Excited levels of the Cornell potential for strangeonium, bounded by tangent power laws

In the continuum in three dimensions, H = −2∇² + V(r), in GeV and GeV⁻¹, for two quarks of mass 0.5, with V(r) = −0.25/r + 0.2r. A level (n,ℓ) has n radial nodes and angular momentum ℓ. Bound (0,5), (1,4), (2,2), (3,1), (0,6), (0,8), (3,4), (6,0) and (0,12), with errors relative to each level's kinetic energy.

Bounds are rounded outwards (lower ones down, upper ones up). Errors and gaps come from the printed numbers.

Here V′ = 0.25/r² + 0.2 is positive, and V″ = −0.5/r³. If V is a convex function of h(r), each tangent c + a h lies below V and bounds every level from below, by min–max. Concavity gives upper bounds. Any contact radius t is valid. The tables round the best t, and give the tangent's a and c, the level in the potential a h, and the bound that results. Errors are measured from the middle of the node count's intervals, in the last table.

For h = −1/r, rV″ + 2V′ = 0.4 is positive, so V is convex in h. Then a = 0.25 + 0.2t² and c = 0.4t. The Coulomb levels give E ≥ c − 0.125a²/N², with N = n + ℓ + 1. This is best where t³V′ = 0.25t + 0.2t³ equals 4N².
level | N | t | a | c | level of a h | lower | error
(0,5) | 6 | 8.9 | 16.092 | 3.5600 | −0.8991 | 2.660 | 12%
(1,4) | 6 | 8.9 | 16.09 | 3.560 | −0.899 | 2.66 | 32%
(2,2) | 5 | 7.9 | 12.732 | 3.1600 | −0.8105 | 2.349 | 58%
(3,1) | 5 | 7.9 | 12.732 | 3.160 | −0.811 | 2.34 | 75%
(0,6) | 7 | 9.9 | 19.85 | 3.960 | −1.005 | 2.95 | 10%
(0,8) | 9 | 11.7 | 27.628 | 4.6800 | −1.1779 | 3.502 | 7.9%
(3,4) | 8 | 10.8 | 23.58 | 4.320 | −1.086 | 3.23 | 52%
(6,0) | 7 | 9.9 | 19.85 | 3.960 | −1.005 | 2.95 | 92%
(0,12) | 13 | 15 | 45.250 | 6.0000 | −1.5145 | 4.485 | 5.5%

For h = r², rV″ − V′ = −0.75/r² − 0.2 is negative, so V is concave in h. Then a = 0.125/t³ + 0.1/t and c = 0.1t − 0.375/t. The oscillator gives E ≤ c + M√(2a), with M = 4n + 2ℓ + 3. This is best where t³V′ = 0.25t + 0.2t³ equals M².
level | M | t | a | c | level of a h | upper | error
(0,5) | 13 | 9.4 | 0.010789 | 0.9001 | 1.9096 | 2.810 | 4.3%
(1,4) | 15 | 10.4 | 0.009727 | 1.004 | 2.092 | 3.10 | 11%
(2,2) | 15 | 10.4 | 0.0097265 | 1.00394 | 2.09211 | 3.097 | 17%
(3,1) | 17 | 11.3 | 0.008936 | 1.097 | 2.273 | 3.37 | 20%
(0,6) | 15 | 10.4 | 0.0097265 | 1.00394 | 2.09211 | 3.097 | 3.8%
(0,8) | 19 | 12.1 | 0.0083350 | 1.1790 | 2.4531 | 3.633 | 3.0%
(3,4) | 23 | 13.8 | 0.007294 | 1.353 | 2.778 | 4.14 | 16%
(6,0) | 27 | 15.4 | 0.006528 | 1.516 | 3.085 | 4.61 | 22%
(0,12) | 27 | 15.4 | 0.0065277 | 1.5156 | 3.0850 | 4.601 | 2.0%

For h = r, V″ = −0.5/r³ is negative, so V is concave in h. Then a = 0.25/t² + 0.2 and c = −0.5/t. By scaling, E ≤ c + 2ε(0.5a)^(2/3), where ε is a node-count bound for −∇² + r.
level | ε | t | a | c | level of a h | upper | error
(0,5) | 6.4931 | 9.3 | 0.2028905 | −0.05376 | 2.82468 | 2.7710 | 0.15%
(1,4) | 6.9993 | 10 | 0.202500 | −0.05000 | 3.04099 | 2.9910 | 0.38%
(2,2) | 6.8689 | 9.8 | 0.2026031 | −0.05102 | 2.98535 | 2.9344 | 0.89%
(3,1) | 7.4057 | 10.6 | 0.20222 | −0.0472 | 3.2146 | 3.168 | 1.3%
(0,6) | 7.156 | 10.2 | 0.202403 | −0.04902 | 3.10808 | 3.0591 | 0.11%
(0,8) | 8.3982 | 12 | 0.2017361 | −0.041667 | 3.639586 | 3.59792 | 0.057%
(3,4) | 9.1684 | 13.1 | 0.2014568 | −0.03817 | 3.96970 | 3.9316 | 0.43%
(6,0) | 10.041 | 14.4 | 0.201206 | −0.0347 | 4.3439 | 4.310 | 1.3%
(0,12) | 10.645 | 15.3 | 0.20106797 | −0.032680 | 4.603105 | 4.57043 | 0.038%

A validated node count gives the true levels. They are shown with the gap between the best bounds above and the uncertified kinetic energy and mean radius:
level | E between | envelope gap | ⟨T⟩ | ⟨r⟩
(0,5) | 2.76957 and 2.76958 | 12% | 0.942 | 9.28
(1,4) | 2.98711 and 2.98712 | 33% | 1.01 | 10.0
(2,2) | 2.92556 and 2.92557 | 59% | 0.998 | 9.81
(3,1) | 3.1544 and 3.1545 | 77% | 1.08 | 10.6
(0,6) | 3.05799 and 3.05800 | 10% | 1.04 | 10.2
(0,8) | 3.597230 and 3.597231 | 7.9% | 1.21 | 12.0
(3,4) | 3.92594 and 3.92595 | 53% | 1.33 | 13.1
(6,0) | 4.2907 and 4.2908 | 94% | 1.45 | 14.4
(0,12) | 4.569844 and 4.569845 | 5.6% | 1.53 | 15.3

Of the eight steps between these levels in order of energy, the envelopes prove (3,1) < (0,8) and (6,0) < (0,12). Convexity in −1/r itself (Baumgartner–Grosse–Martin) puts (1,4) above (0,5) and (3,1) above (2,2), in fact by 0.22 and 0.23. Concavity in r² puts (2,2) below (1,4) and (1,4) below (0,6), in fact by 0.062 and 0.071.